A donor with mass ratio 0.5 in a cavity of radius 2: a lower bound from the local energy, built term by term

An electron moves at distance r from a charge 1 fixed at the origin, and at distance ρ from the z axis. Its mass is 0.5 along z and 1 across, so throughout, the z terms of ∇² and of products of gradients are divided by 0.5. A hard wall confines it to r ≤ 2. E is the ground-state energy. In the crystal's effective atomic units
  H = −∇²/2 + V, with V = −1/r.
A large variational calculation gives E ≈ 0.30249 (computed). The task is to prove a lower bound without a basis set.

The configurations are 0 ≤ ρ ≤ r ≤ 2. The lowest state is unique and has no nodes, so it is a function of r and ρ. With Δ = ∇²,
  |∇r|² = 2 − ρ²/r², |∇ρ|² = 1, ∇r·∇ρ = ρ/r, Δr = 2/r + ρ²/r³, Δρ = 1/ρ.

The local energy of φ = exp(−S) is
  W = Hφ/φ = V + ΔS/2 − |∇S|²/2.
For any state ψ of this form, integration by parts gives ⟨ψ|H − W|ψ⟩ = ∫|∇ψ − ψ∇φ/φ|²/2 ≥ 0, so E ≥ inf W (Barta's inequality). Here S must be finite inside the region. It may have cusps, but no kink across a surface, which would add a delta function to W. W is concave in the coefficients of S, so optimizing them is a convex problem with one constraint for each configuration, and only a few constraints are active. Adding a multiple of f to S changes W at the rate Δf/2 − ∇S·∇f. It can raise the best bound by at most its coefficient times the sum of these rates, weighted by the active constraints' Lagrange multipliers. Limits are for ε → 0⁺. Where W diverges, the constraint is that its leading coefficient is not negative, and the rates are those of that coefficient. The rates use the printed coefficients. Multipliers and optimized values are only computed. The multipliers add up to 1, apart from those where W diverges, and negligible ones are left out. “Proved” means that W ≥ the bound, with its denominators cleared, was verified rigorously for all configurations by Bernstein subdivision. Proved bounds are rounded down, and the gaps and their percentages come from the bounds and E as printed.

Start with S = αr + β ln(4 − r²), for which
  W = (α − 1)/r + αρ²/(2r³) − 4β/(4 − r²) − 4βr²/(4 − r²)² + 2βρ²/(4 − r²)² − (α − 2βr/(4 − r²))² + ρ²(α − 2βr/(4 − r²))²/(2r²).
With β = −0.3 and α = 1, E ≥ −0.92 is proved, which leaves a gap of 1.2 to the computed E.
At the optimum, the active constraints are:
  (1) r = 1.15, ρ = 0 (along the axis): multiplier 1
  (2) r = ε, ρ = 0 (at the origin, along the axis): εW → α − 1, multiplier 1.7
Constraint (1) lies on ρ = 0, where
  W = (α − 1)/r − 4β/(4 − r²) − 4βr²/(4 − r²)² − (α − 2βr/(4 − r²))².

Each new term comes from a scan of simple ones, with constants sized from the variational wave function. Every candidate in turn is added, with all the coefficients roughly optimized, and one is picked by how much of the gap it closes, with a penalty for a long Δf. The other candidates shown are sampled afterwards, favouring those that gain, but leaving out any that beat it or nearly tie. Pairs of the candidates shown are tried too, though some may be skipped. A pair is kept only if it looks clearly better than those tried that include the term picked and have no tiny coefficient. The search also tries dropping a term that it added earlier, or changing any constant in it. These tries are reported only when they are adopted.

Round 1. About 70 candidates are tried for a term γf, including these:
  f = ρ², Δf = 4.
  f = ln(0.2 + ρ), Δf = 5/(ρ(1 + 5ρ)²). It makes εW → 5γ/2 at r = 1, ρ = ε, so γ ≥ 0.
  f = ln(3 + r), Δf = 2/(r(3 + r)) + ρ²/(r³(3 + r)) − 2/(3 + r)² + ρ²/(r²(3 + r)²).
  f = ln(2 + ρ), Δf = 1/(ρ(2 + ρ)) − 1/(2 + ρ)². It makes εW → γ/4 at r = 1, ρ = ε, so γ ≥ 0.
With all the coefficients optimized again:
  f | rates at (1), (2) | weighted sum | best γ | bound
  ρ² | 2, 0 | 2 | 0.22 | −0.48
  ln(0.2 + ρ) | +∞, +∞ | +∞ | 0.17 | −0.17
  ln(3 + r) | −0.45, 0.33 | 0.11 | 2.8 | −0.69
  ln(2 + ρ) | +∞, +∞ | +∞ | 1.2 | 0.04
Keep ln(2 + ρ), so that S = αr + β ln(4 − r²) + γ ln(2 + ρ).
With γ = 1.2, β = −0.96 and α = 0.48, E ≥ 0.03 is proved, which leaves a gap of 0.27.
At the optimum, the active constraints are:
  (1) r = 1.17, ρ = 0.74 (at 39° to the axis): multiplier 1
  (2) r = 1.15ε, ρ = ε (at the origin, at 60° to the axis): εW → 14580α/12167 + γ/4 − 20/23, multiplier 1.2

Round 2. About 70 candidates are tried for a term δf, including these:
  f = ρ².
  f = ρ⁴/(3 + r)³, Δf = 16ρ²/(3 + r)³ − 30ρ⁴/(r(3 + r)⁴) − 3ρ⁶/(r³(3 + r)⁴) − 12ρ⁶/(r²(3 + r)⁵) + 24ρ⁴/(3 + r)⁵.
  f = ln(1 + r² − ρ²), Δf = 4/(1 + r² − ρ²) − 8r²/(1 + r² − ρ²)² + 8ρ²/(1 + r² − ρ²)².
  f = ρ⁴/(1 + r)³, Δf = 16ρ²/(1 + r)³ − 30ρ⁴/(r(1 + r)⁴) − 3ρ⁶/(r³(1 + r)⁴) − 12ρ⁶/(r²(1 + r)⁵) + 24ρ⁴/(1 + r)⁵.
  f = ρ³/r, Δf = 9ρ/r − 4ρ³/r³ − 3ρ⁵/r⁵.
  f = ln(0.1 + r² − ρ²), Δf = 4/(0.1 + r² − ρ²) − 8r²/(0.1 + r² − ρ²)² + 8ρ²/(0.1 + r² − ρ²)².
With all the coefficients optimized again:
  f | rates at (1), (2) | weighted sum | best δ | bound
  ρ² | 0.10, 0 | 0.1 | no gain (meaning under about 1% of what is left to gain)
  ρ⁴/(3 + r)³ | 0.028, 0 | 0.028 | 1.9 | 0.089
  ln(1 + r² − ρ²) | −1.9, 0 | −1.9 | −0.13 | 0.130
  ρ⁴/(1 + r)³ | 0.20, 0 | 0.2 | 0.31 | 0.096
  ρ³/r | 1.1, 0 | 1.1 | 0.064 | 0.099
  ln(0.1 + r² − ρ²) | −5.8, 0 | −5.8 | −0.0071 | 0.059
Keep ln(1 + r² − ρ²), so that S = αr + β ln(4 − r²) + γ ln(2 + ρ) + δ ln(1 + r² − ρ²).
With δ = −0.13, γ = 0.7, β = −0.97 and α = 0.65, E ≥ 0.129 is proved, which leaves a gap of 0.17.
At the optimum, the active constraints are:
  (1) r = 0.51, ρ = 0.34 (at 42° to the axis): multiplier 0.72
  (2) r = 1.06, ρ = 1.06 (perpendicular to the axis): multiplier 0.15
  (3) r = 1.62, ρ = 0.62 (at 23° to the axis): multiplier 0.13
Constraint (2) lies on r = ρ, where
  W = (3α − 2)/(2ρ) + 2δ + γ/(2ρ(2 + ρ)) − γ/(2(2 + ρ)²) − 4β/(4 − ρ²) − 2βρ²/(4 − ρ²)² − (α + γ/(2 + ρ) − 2βρ/(4 − ρ²))²/2.

Round 3. About 70 candidates are tried for a term ηf, including these:
  f = ρ⁴/r², Δf = 16ρ²/r² − 8ρ⁴/r⁴ − 8ρ⁶/r⁶.
  f = ρ³/r.
  f = ρ³/r², Δf = 9ρ/r² − 4ρ³/r⁴ − 8ρ⁵/r⁶.
  f = ρ⁴/(r³(1 + r)), Δf = 16ρ²/(r³(1 + r)) − 6ρ⁴/(r⁵(1 + r)) − 15ρ⁶/(r⁷(1 + r)) + 2ρ⁴/(r⁴(1 + r)²) − 7ρ⁶/(r⁶(1 + r)²) + 4ρ⁴/(r³(1 + r)³) − 2ρ⁶/(r⁵(1 + r)³).
With all the coefficients optimized again:
  f | rates at (1), (2), (3) | weighted sum | best η | bound
  ρ⁴/r² | 2.2, −3.4, 0.94 | 1.2 | 0.022 | 0.152
  ρ³/r | 1.8, −2.4, 1.1 | 1.1 | 0.030 | 0.159
  ρ³/r² | 3.4, −3.0, 0.96 | 2.1 | 0.030 | 0.175
  ρ⁴/(r³(1 + r)) | 2.9, −2.0, 0.30 | 1.8 | 0.025 | 0.163
Keep ρ³/r², so that S = αr + β ln(4 − r²) + γ ln(2 + ρ) + δ ln(1 + r² − ρ²) + ηρ³/r².
With η = 0.03, δ = −0.08, γ = 0.55, β = −0.96 and α = 0.605, E ≥ 0.174 is proved, which leaves a gap of 0.13.
At the optimum, the active constraints are:
  (1) r = 0.7, ρ = 0.7 (perpendicular to the axis): multiplier 0.46
  (2) r = 1.48, ρ = 0.55 (at 22° to the axis): multiplier 0.29
  (3) r = 0.36, ρ = 0.22 (at 38° to the axis): multiplier 0.25
  (4) r = ε, ρ = ε (at the origin, perpendicular to the axis): εW → 3α/2 + γ/4 − 3η/2 − 1, multiplier 0.043

Round 4. Try other constants in the term ln(1 + r² − ρ²), written as ln(k + r² − ρ²):
  k = 0.2: 0.098
  k = 0.5: 0.139
  k = 3: 0.201
  k = 5: 0.195
Keep k = 3, so that S = αr + β ln(4 − r²) + γ ln(2 + ρ) + δ ln(3 + r² − ρ²) + ηρ³/r².
With η = 0.045, δ = −0.24, γ = 0.46, β = −0.999 and α = 0.636, E ≥ 0.2 is proved, which leaves a gap of 0.10.
At the optimum, the active constraints are:
  (1) r = 0.82, ρ = 0.4 (at 29° to the axis): multiplier 0.637
  (2) r = 0.84, ρ = 0.84 (perpendicular to the axis): multiplier 0.36
  (3) r = 1.93, ρ = 0.4 (at 12° to the axis): multiplier 0.003
  (4) r = ε, ρ = ε (at the origin, perpendicular to the axis): εW → 3α/2 + γ/4 − 3η/2 − 1, multiplier 0.17

Round 5. About 70 candidates are tried for a term ζf, including these:
  f = ρ⁴/(3 + r), Δf = 16ρ²/(3 + r) − 10ρ⁴/(r(3 + r)²) − ρ⁶/(r³(3 + r)²) − 2ρ⁶/(r²(3 + r)³) + 4ρ⁴/(3 + r)³.
  f = ρ⁴/r³, Δf = 16ρ²/r³ − 6ρ⁴/r⁵ − 15ρ⁶/r⁷.
  f = ln(0.5 + ρ), Δf = 2/(ρ(1 + 2ρ)²).
  f = ρ³/r.
  f = ln(2 + ρ²), Δf = 8/(2 + ρ²)².
With all the coefficients optimized again:
  f | rates at (1), (2), (3), (4) | weighted sum | best ζ | bound
  ρ⁴/(3 + r) | 0.28, 0.47, 0.12, 0 | 0.35 | 0.036 | 0.213
  ρ⁴/r³ | 2.0, −4.3, 0.22, −2.5 | −0.70 | −0.067 | 0.240
  ln(0.5 + ρ) | −0.083, −0.84, −2.8, 1 | −0.19 | −0.040 | 0.207
  ρ³/r | 1.7, −1.3, 0.60, 0 | 0.62 | 0.019 | 0.210
  ln(2 + ρ²) | 0.57, −0.29, −0.34, 0 | 0.26 | 0.052 | 0.212
Keep ρ⁴/r³, so that S = αr + β ln(4 − r²) + γ ln(2 + ρ) + δ ln(3 + r² − ρ²) + ηρ³/r² + ζρ⁴/r³.
With ζ = −0.07, η = 0.147, δ = −0.28, γ = 0.23, β = −0.998 and α = 0.6685, E ≥ 0.238 is proved, which leaves a gap of 0.064.
At the optimum, the active constraints are:
  (1) r = 0.79, ρ = 0.73 (at 68° to the axis): multiplier 0.65
  (2) r = 0.79, ρ = 0.3 (at 22° to the axis): multiplier 0.32
  (3) r = 1.78, ρ = 0.36 (at 12° to the axis): multiplier 0.03
  (4) r = 1.114ε, ρ = ε (at the origin, at 64° to the axis): the coefficient of 1/ε in W, multiplier 0.18

Round 6. About 70 candidates are tried for a term κf, including these:
  f = rρ², Δf = 4r + 6ρ²/r + ρ⁴/r³.
  f = r²/(0.3 + r), Δf = 8/(0.3 + r) − 10r/(0.3 + r)² + 3ρ²/(r(0.3 + r)²) + 4r²/(0.3 + r)³ − 2ρ²/(0.3 + r)³.
  f = r²/(3 + r), Δf = 8/(3 + r) − 10r/(3 + r)² + 3ρ²/(r(3 + r)²) + 4r²/(3 + r)³ − 2ρ²/(3 + r)³.
  f = ln(0.3 + r²), Δf = 80(3 + 5ρ²)/(3 + 10r²)².
  f = ρ⁴/(r³(0.3 + r)), Δf = 16ρ²/(r³(0.3 + r)) − 6ρ⁴/(r⁵(0.3 + r)) − 15ρ⁶/(r⁷(0.3 + r)) + 2ρ⁴/(r⁴(0.3 + r)²) − 7ρ⁶/(r⁶(0.3 + r)²) + 4ρ⁴/(r³(0.3 + r)³) − 2ρ⁶/(r⁵(0.3 + r)³).
  f = ln(0.5 + ρ).
  f = ρ³/(3 + r)², Δf = 9ρ/(3 + r)² − 16ρ³/(r(3 + r)³) − 2ρ⁵/(r³(3 + r)³) − 6ρ⁵/(r²(3 + r)⁴) + 12ρ³/(3 + r)⁴.
With all the coefficients optimized again:
  f | rates at (1), (2), (3), (4) | weighted sum | best κ | bound
  rρ² | 1.7, 1.5, 1.1, 0 | 1.6 | 0.012 | 0.255
  r²/(0.3 + r) | 0.46, −0.40, −8.6, 0 | −0.087 | −0.011 | 0.241
  r²/(3 + r) | 0.34, 0.094, −5.2, 0 | 0.095 | 0.029 | 0.241
  ln(0.3 + r²) | 0.28, −1.7, −9.5, 0 | −0.65 | −0.0099 | 0.243
  ρ⁴/(r³(0.3 + r)) | −0.80, 1.3, 0.099, 1.7 | 0.20 | no gain
  ln(0.5 + ρ) | −0.76, 0.58, −0.35, 1 | −0.14 | −0.029 | 0.242
  ρ³/(3 + r)² | 0.040, 0.081, 0.059, 0 | 0.054 | 0.13 | 0.244
Keep rρ², so that S = αr + β ln(4 − r²) + γ ln(2 + ρ) + δ ln(3 + r² − ρ²) + ηρ³/r² + ζρ⁴/r³ + κrρ².
With κ = 0.013, ζ = −0.07, η = 0.14, δ = −0.27, γ = 0.265, β = −0.996 and α = 0.665, E ≥ 0.253 is proved, which leaves a gap of 0.049.
At the optimum, the active constraints are:
  (1) r = 1.27, ρ = 1.27 (perpendicular to the axis): multiplier 0.38
  (2) r = 0.81, ρ = 0.33 (at 24° to the axis): multiplier 0.33
  (3) r = 0.73, ρ = 0.61 (at 57° to the axis): multiplier 0.23
  (4) r = 1.66, ρ = 0.44 (at 15° to the axis): multiplier 0.06
  (5) r = 1.154ε, ρ = ε (at the origin, at 60° to the axis): the coefficient of 1/ε in W, multiplier 0.61

Round 7. About 60 candidates are tried for a term νf, including these:
  f = ρ⁴/r, Δf = 16ρ²/r − 6ρ⁴/r³ − 3ρ⁶/r⁵.
  f = ρ²/(3 + r), Δf = 4/(3 + r) − 6ρ²/(r(3 + r)²) − ρ⁴/(r³(3 + r)²) − 2ρ⁴/(r²(3 + r)³) + 4ρ²/(3 + r)³.
  f = ρ²/(1 + r²), Δf = 4/(1 + r²) − 16ρ²/(1 + r²)² + 16r²ρ²/(1 + r²)³ − 8ρ⁴/(1 + r²)³.
  f = ρ²/(3 + r²), Δf = 4/(3 + r²) − 16ρ²/(3 + r²)² + 16r²ρ²/(3 + r²)³ − 8ρ⁴/(3 + r²)³.
  f = ρ⁴/(3 + r)⁴, Δf = 16ρ²/(3 + r)⁴ − 40ρ⁴/(r(3 + r)⁵) − 4ρ⁶/(r³(3 + r)⁵) − 20ρ⁶/(r²(3 + r)⁶) + 40ρ⁴/(3 + r)⁶.
  f = ρ².
  f = ρ⁶, Δf = 36ρ⁴.
With all the coefficients optimized again:
  f | rates at (1), (2), (3), (4), (5) | weighted sum | best ν | bound
  ρ⁴/r | −4.9, 0.93, 1.6, 0.78, 0 | −1.1 | −0.020 | 0.271
  ρ²/(3 + r) | −0.74, 0.40, 0.10, 0.28, 0 | −0.11 | −0.063 | 0.259
  ρ²/(1 + r²) | −1.3, 0.88, −0.21, 0.54, 0 | −0.22 | −0.025 | 0.259
  ρ²/(3 + r²) | −0.76, 0.40, 0.034, 0.28, 0 | −0.13 | −0.048 | 0.259
  ρ⁴/(3 + r)⁴ | −0.022, 0.0035, 0.0064, 0.0028, 0 | −0.0056 | −5.7 | 0.270
  ρ² | −2.9, 1.6, 0.66, 1.1, 0 | −0.36 | −0.018 | 0.260
  ρ⁶ | 8.4, 0.20, 1.9, 0.57, 0 | 3.7 | 0.00050 | 0.257
Keep ρ⁴/r, so that S = αr + β ln(4 − r²) + γ ln(2 + ρ) + δ ln(3 + r² − ρ²) + ηρ³/r² + ζρ⁴/r³ + κrρ² + νρ⁴/r.
With ν = −0.02, κ = 0.036, ζ = −0.06, η = 0.138, δ = −0.276, γ = 0.24, β = −0.991 and α = 0.666, E ≥ 0.27 is proved, which leaves a gap of 0.032.

In all, S = 0.666r − 0.991 ln(4 − r²) + 0.24 ln(2 + ρ) − 0.276 ln(3 + r² − ρ²) + 0.138ρ³/r² − 0.06ρ⁴/r³ + 0.036rρ² − 0.02ρ⁴/r
gives E ≥ 0.27. The gap is 2.7% of the first one. Optimized, all the terms give 0.271, and leaving out one that was added earlier would give:
  without ln(2 + ρ): −0.20
  without ln(3 + r² − ρ²): 0.144
  without ρ³/r²: 0.210
  without ρ⁴/r³: 0.236
  without rρ²: 0.244